Choosing moments to bound the energy of a 12-site piece of the triangular lattice in the Hubbard model

The sites, with one orbital each, lie on a triangular grid:

   1
 2   3   4   5
       6   7
 8   9  10  11
  12

The 19 nearest-neighbour bonds are 1–2–3–4–5, 6–7, 8–9–10–11, 1–3, 3–6, 4–6, 4–7, 5–7, 6–9, 6–10, 7–10, 7–11, 8–12 and 9–12. The Hamiltonian is H = −t Σ hᵢⱼ + U Σ nᵢ↑nᵢ↓, where hᵢⱼ = Σσ (c†ᵢσ cⱼσ + h.c.) hops along a bond. Here t = 1 and U = 2, so energies are in units of t.

E₀ is the lowest energy of this finite lattice model with 11 electrons. Which of 10 families of constraints raise a lower bound on it most?

Bounds are rounded outwards (lower ones down, upper ones up). Unless stated otherwise, gaps and percentages come from the printed numbers.

The one-electron levels are −3.746, −2.214, −1.927, −1, −0.425, 0.539, 1 (twice), 1.254, 1.675, 1.687 and 2.157, so 11 free electrons leave an open shell, with one in the orbital at 0.539, at a total of −18.09. With the interaction, the best determinant found gives E₀ ≤ −13.084, and a Lanczos vector of spin 1/2 over 731,808 determinants gives E₀ ≤ −13.736. Their difference, 0.652, serves as the correlation energy.

A ground state chosen with total Sᶻ = ½ makes the matrix ⟨A†B⟩ positive semidefinite for A, B in any list of operators, and has ⟨A†(Σnᵢ − 11)⟩ = ⟨A†(Sᶻ − ½)⟩ = 0, so the least ⟨H⟩ under these conditions is a lower bound. The first list has 1, cᵢσ, nᵢ, nᵢ↑nᵢ↓, cᵢ↑cᵢ↓, the spins Sᵢ and their adjoints. Averaging over the eight permutations of the sites that preserve H leaves 341 unknown moments, and the bound is −18.013. No state has the optimal moments found. They make site 6 empty, single and double with probabilities p₀ = 0.000, p₁ = 1.000 and p₂ = 0.000, for which Cauchy–Schwarz limits √(⟨h₃₆⟩² + ⟨h₄₆⟩² + ⟨h₆₇⟩² + ⟨h₆₉⟩² + ⟨h₆,₁₀⟩²) to √(8p₁)(√p₀ + √p₂) = 0.00, yet they have √(0.948² + 0.842² + 0.155² + 0.948² + 0.842²) = 1.80.

At site 3 the equations of motion are
  [c₃↑, H] = −c₁↑ − c₂↑ − c₄↑ − c₆↑ + 2n₃↓c₃↑,
  [n₃↓c₃↑, H] = 2n₃↓c₃↑ − (n₃↓c₁↑ − S⁻₃c₁↓ + c†₁↓c₃↑c₃↓) − (n₃↓c₂↑ − S⁻₃c₂↓ + c†₂↓c₃↑c₃↓) − (n₃↓c₄↑ − S⁻₃c₄↓ + c†₄↓c₃↑c₃↓) − (n₃↓c₆↑ − S⁻₃c₆↓ + c†₆↓c₃↑c₃↓).
They suggest some of these 10 candidates, each taken together with adjoints, spin-rotated images and i ↔ j:
- Hubbard operators: nᵢ↓cᵢ↑ on the 12 sites
- bond hops: c†ᵢσ cⱼσ′ on the 19 bonds
- bond pairs: cᵢσ cⱼσ′ on the 19 bonds
- spin-dressed electrons: Sᶻᵢcⱼ↑ + S⁻ᵢcⱼ↓ on the 19 bonds
- charge-dressed electrons: nᵢcⱼ↑ on the 19 bonds
- exchange operators: Sᵢ·Sⱼ on the 19 bonds
- spin twists: Sᵢ×Sⱼ on the 19 bonds
- distant spin dressings: Sᶻᵢcₖ↑ + S⁻ᵢcₖ↓ on the 21 pairs i, k two bonds apart
- distant pairs: cᵢσ cₖσ′ on the 21 pairs i, k two bonds apart
- three-site density matrices: ρ ⪰ 0 on the 34 connected triples

Each round tries every candidate left. The table gives the share of the remaining gap that it closes, and the best is kept. A row ends when its family is kept, and too large means over 3500 moments. Nothing tried in round 4 reaches 2%, so we stop there. Figures for sets whose bounds aren't printed use unrounded values.

candidate | round 1 | round 2 | round 3 | round 4
Hubbard operators | 86%
bond hops | 79% | 27% | 7% | too large
bond pairs | 43% | 2% | 0% | 0%
spin-dressed electrons | <0.1% | 69%
charge-dressed electrons | 52% | 32% | 26%
exchange operators | 0% | 0% | <0.1% | 0%
spin twists | 0% | 0% | 0.1% | 0%
distant spin dressings | <0.1% | 15% | too large | too large
distant pairs | 4% | 0% | 1% | too large
three-site density matrices | 71% | 40% | too large | too large

round | added | moments | largest block | seconds for the kept set | E₀ ≥ | gap/correlation energy
1 | Hubbard operators | 487 | 17 | 0.1 | −14.342 | 93%
2 | spin-dressed electrons | 1499 | 29 | 2.4 | −13.925 | 29%
3 | charge-dressed electrons | 3077 | 46 | 13 | −13.876 | 21%

The spin-dressed electrons work together with the Hubbard operators: they raise the bound by under 0.001 in round 1, but by 0.417 in round 2. Once the Hubbard operators are in, the gain from bond hops falls from 3.383 to 0.166. Leaving one family out of the final set multiplies its gap by 7.2 (Hubbard operators), 3.0 (spin-dressed electrons) and 1.35 (charge-dressed electrons).

Here are some uncertified moments of the optima found, beside the symmetry-averaged trial state's. Spin correlations are left out where the energy needn't fix them yet.

moment | round 1 | round 2 | round 3 | trial state
⟨n₁⟩ | 0.920 | 0.871 | 0.872 | 0.857
⟨n₃⟩ | 0.884 | 0.916 | 0.913 | 0.914
⟨n₄⟩ | 0.906 | 0.916 | 0.916 | 0.925
⟨n₅⟩ | 0.998 | 1.033 | 1.031 | 1.046
⟨n₆⟩ | 0.915 | 0.943 | 0.943 | 0.955
⟨n₁↑n₁↓⟩ | 0.096 | 0.108 | 0.109 | 0.110
⟨n₃↑n₃↓⟩ | 0.118 | 0.150 | 0.150 | 0.164
⟨n₄↑n₄↓⟩ | 0.130 | 0.155 | 0.157 | 0.172
⟨n₅↑n₅↓⟩ | 0.119 | 0.163 | 0.167 | 0.191
⟨n₆↑n₆↓⟩ | 0.133 | 0.168 | 0.171 | 0.187
⟨h₁₂⟩ | 1.342 | 1.510 | 1.508 | 1.581
⟨h₁₃⟩ | 0.864 | 0.784 | 0.781 | 0.767
⟨h₃₄⟩ | 0.863 | 0.920 | 0.926 | 0.942
⟨h₃₆⟩ | 0.864 | 0.912 | 0.914 | 0.929
⟨h₄₅⟩ | 1.001 | 0.944 | 0.944 | 0.928
⟨S₁·S₂⟩ | – | −0.366 | −0.368 | −0.381
⟨S₁·S₃⟩ | – | −0.077 | −0.071 | −0.062
⟨S₃·S₄⟩ | – | −0.114 | −0.110 | −0.109
⟨S₃·S₆⟩ | – | −0.120 | −0.116 | −0.109

The mean occupations per one-electron orbital, each rounded on its own, are:

level | round 1 | round 2 | round 3 | trial state
−3.746 | 1.992 | 1.981 | 1.983 | 1.980
−2.214 | 1.977 | 1.958 | 1.958 | 1.959
−1.927 | 1.970 | 1.951 | 1.950 | 1.953
−1.000 | 1.900 | 1.911 | 1.909 | 1.927
−0.425 | 1.719 | 1.870 | 1.871 | 1.913
0.539 | 0.719 | 0.953 | 0.937 | 0.998
1.000 | 0.249 | 0.116 | 0.118 | 0.066
1.254 | 0.120 | 0.070 | 0.073 | 0.051
1.675 | 0.045 | 0.029 | 0.031 | 0.031
1.687 | 0.053 | 0.028 | 0.030 | 0.029
2.157 | 0.008 | 0.017 | 0.020 | 0.025

With the multipliers checked in interval arithmetic, the families kept give −13.876 ≤ E₀ ≤ −13.736. For other values of U, here is the bracket with the first list and Hubbard operators, and the share of it that one more family closes. Families that would need 1800 moments or more in the original model are left out.

U | −8 | −2 | 1 | 4 | 8 | 16
E₀ ≤ | −47.655 | −23.856 | −15.731 | −10.754 | −7.659 | −5.571
E₀ ≥ | −49.782 | −24.417 | −15.912 | −12.159 | −9.603 | −7.330
bond hops | 4% | 20% | 22% | 26% | 22% | 17%
bond pairs | 0% | 0% | 0% | 8% | 9% | 6%
spin-dressed electrons | 12% | 33% | 68% | 65% | 59% | 55%
charge-dressed electrons | 31% | 44% | 44% | 21% | 14% | 10%
exchange operators | 0% | 0% | 0% | 0% | 0% | 0%
spin twists | 0% | 0% | 0% | 0% | 0% | 0%
distant spin dressings | 6% | 10% | 18% | 13% | 16% | 21%
distant pairs | 0% | 0% | 0% | 0% | 0% | 0%